100 bosons on Haldane's sphere at 2l = 19 with V₀ and V₂ repulsion

N = 100 bosons share the 20 orbitals of one Landau level on a sphere, a finite shell with l = 19/2. That is one flux quantum above the value 2l = (1/5) N − 2 of the Read–Rezayi ν = 5 state. With n_m the number of pairs of angular momentum 2l − m (m even), and Haldane's pseudopotentials V_m as coefficients,
H = n₀ + n₂.
Bound the ground-state energy E.

Bounds are rounded outwards (lower ones down, upper ones up), and the certificate's constant down. Gaps come from the printed numbers.

The 10 numbers n_m ≥ 0 sum to 4950. Spread evenly over the pair states they give 1744.29, the mean energy of all 4.9×10²¹ states. The occupations 23 0 0 0 0 0 0 0 0 0 57 0 0 0 0 0 0 0 0 20 of the L_z orbitals give E ≤ 1175.37. An unrestricted condensate (0.2 s) gives E ≤ 1173.45. Gaps to the best upper bound are given as shares of the 570.84 gained below that mean.

Minimizing ⟨H⟩ over mean n_m, under conditions that every state obeys, bounds E from below. The rank-k density multipole has the square G_k = 100 + 2 Σ R_k(m) n_m ≥ 0, where the 6j symbol in R_k(m) = 20(−1)^m{19/2 19/2 19−m; 19/2 19/2 k} makes it a polynomial in x = (19 − m)(20 − m)/199.5 − 1: R₁ = x, R₂ = (399 x² + 2 x − 133)/264.
The G_k with k ≤ 1 leave the bound at the trivial 0.
With G₁ and G₂ alone, the minimum 438.46 has n₀ ≈ 438.47, n₄ ≈ 3369.36 and n₁₈ ≈ 1142.17, where R₂ ≈ 0.740, −0.440, 0.970 and G₁ = G₂ = 0. Dually, with rounded multipliers, every V_m ≥ 0.0995 + 0.5881 R₁ + 0.4976 R₂, and Σ R_k n_m ≥ −50, so E ≥ 4950·0.0995 − 50·1.0857 ≥ 438.24.
With G₁, …, G₃ alone, the minimum 761.85 has n₀ = 5333/7, n₄ ≈ 2464.98, n₁₂ ≈ 1721.28 and n₁₄ = 171/91, where R₃ ≈ 0.547, −0.300, 0.159, −0.251 and G₁ = G₂ = G₃ = 0. Dually, again with rounded multipliers, every V_m ≥ 0.1647 + 0.4410 R₁ + 0.4454 R₂ + 0.1946 R₃, so E ≥ 4950·0.1647 − 50·1.0810 ≥ 761.21.
With G₁, …, G₆ alone, the minimum 765.22 has n₀ ≈ 765.23, n₄ ≈ 2446.77, n₁₀ ≈ 128.15, n₁₂ ≈ 1570.10 and n₁₈ ≈ 39.75, where R₆ ≈ 0.118, 0.015, 0.308, −0.158, 0.789 and G₁ = G₂ = G₃ = G₆ = 0.
With G₁, …, G₈ alone, the minimum 920.50 has n₀ ≈ 920.50, n₄ ≈ 1175.44, n₆ ≈ 1354.84, n₈ ≈ 670.12, n₁₄ ≈ 170.79, n₁₆ ≈ 417.58 and n₁₈ ≈ 240.73, where R₈ ≈ 0.024, −0.242, 0.294, −0.252, −0.230, −0.316, 0.639 and G₁ = G₂ = G₅ = G₆ = G₇ = G₈ = 0.
Each row gives the bound, and the multipole that its minimum violates most, both from unrounded n_m.
conditions | E ≥ | gap | worst multipole | time
G_k, k ≤ 1 | 0.00 | 206% | G₂ = −4639 | <1 ms
G_k, k ≤ 2 | 438.46 | 129% | G₃ = −3590 | <1 ms
G_k, k ≤ 3 | 761.85 | 72% | G₇ = −1782 | <1 ms
G_k, k ≤ 4 | 761.85 | 72% | G₇ = −1782 | <1 ms
G_k, k ≤ 5 | 761.85 | 72% | G₇ = −1782 | <1 ms
G_k, k ≤ 6 | 765.22 | 72% | G₇ = −1859 | 1 ms
G_k, k ≤ 8 | 920.50 | 44% | all ≥ 0 | 2 ms

A rounded certificate for the full linear program subtracts
0.252 G₁ + 0.166 G₂ + 0.047 G₅ + 0.162 G₆ + 0.243 G₇ + 0.112 G₈
from H, leaving the constant −98.200000 and pair energies ≥ 0.205004. So E ≥ 4950·0.205004 − 98.200000 ≥ 916.56. The best trial state's excess of 256.89 over that sits, by unrounded values, in n₂ (27%), G₈ (15%), G₇ (14%), G₆ (11%), G₁ (10%) and n₁₀ (7%), with the other 16% in smaller terms. The unrounded certificate, which isn't printed, proves the stronger 920.50.

In all, 920.50 ≤ E ≤ 1173.45, with the lower bound from the unrounded certificate.

The mean n_m at each optimum, and the structure factor from all the unrounded n_m (uncertified):
m | x | spread evenly | linear program | best trial
0 | 0.90 | 919.29 | 920.50 | 854.06
2 | 0.53 | 825.00 | 0 | 319.38
4 | 0.20 | 730.71 | 1175.44 | 1022.24
6 | −0.09 | 636.43 | 1354.84 | 1171.33
8 | −0.34 | 542.14 | 670.12 | 568.96
10 | −0.55 | 447.86 | 0 | 142.67
12 | −0.72 | 353.57 | 0 | 176.19
14 | −0.85 | 259.29 | 170.79 | 136.97
16 | −0.94 | 165.00 | 417.58 | 369.96
18 | −0.99 | 70.71 | 240.73 | 188.24
G_k/100 for k = 1, …, 12, linear program: 0, 0, 1.88, 30.78, 0, 0, 0, 0, 1.03, 3.00, 7.03, 7.80.
Best trial: 1.00, 1.02, 1.63, 22.03, 1.59, 1.82, 1.47, 3.34, 2.80, 2.84, 7.40, 6.66.

Adding ⟨H⟩ ≤ 1173.45 and extremizing each quantity proves that every ground state has 674.63 ≤ ⟨n₀⟩ ≤ 1173.45, ⟨n₂⟩ ≤ 498.82, 412.35 ≤ ⟨G₄⟩ ≤ 3419.39 and G₁ ≤ 958.4. As L(L + 1) = 99.75 G₁, its angular momentum is L ≤ 308, out of a possible 950.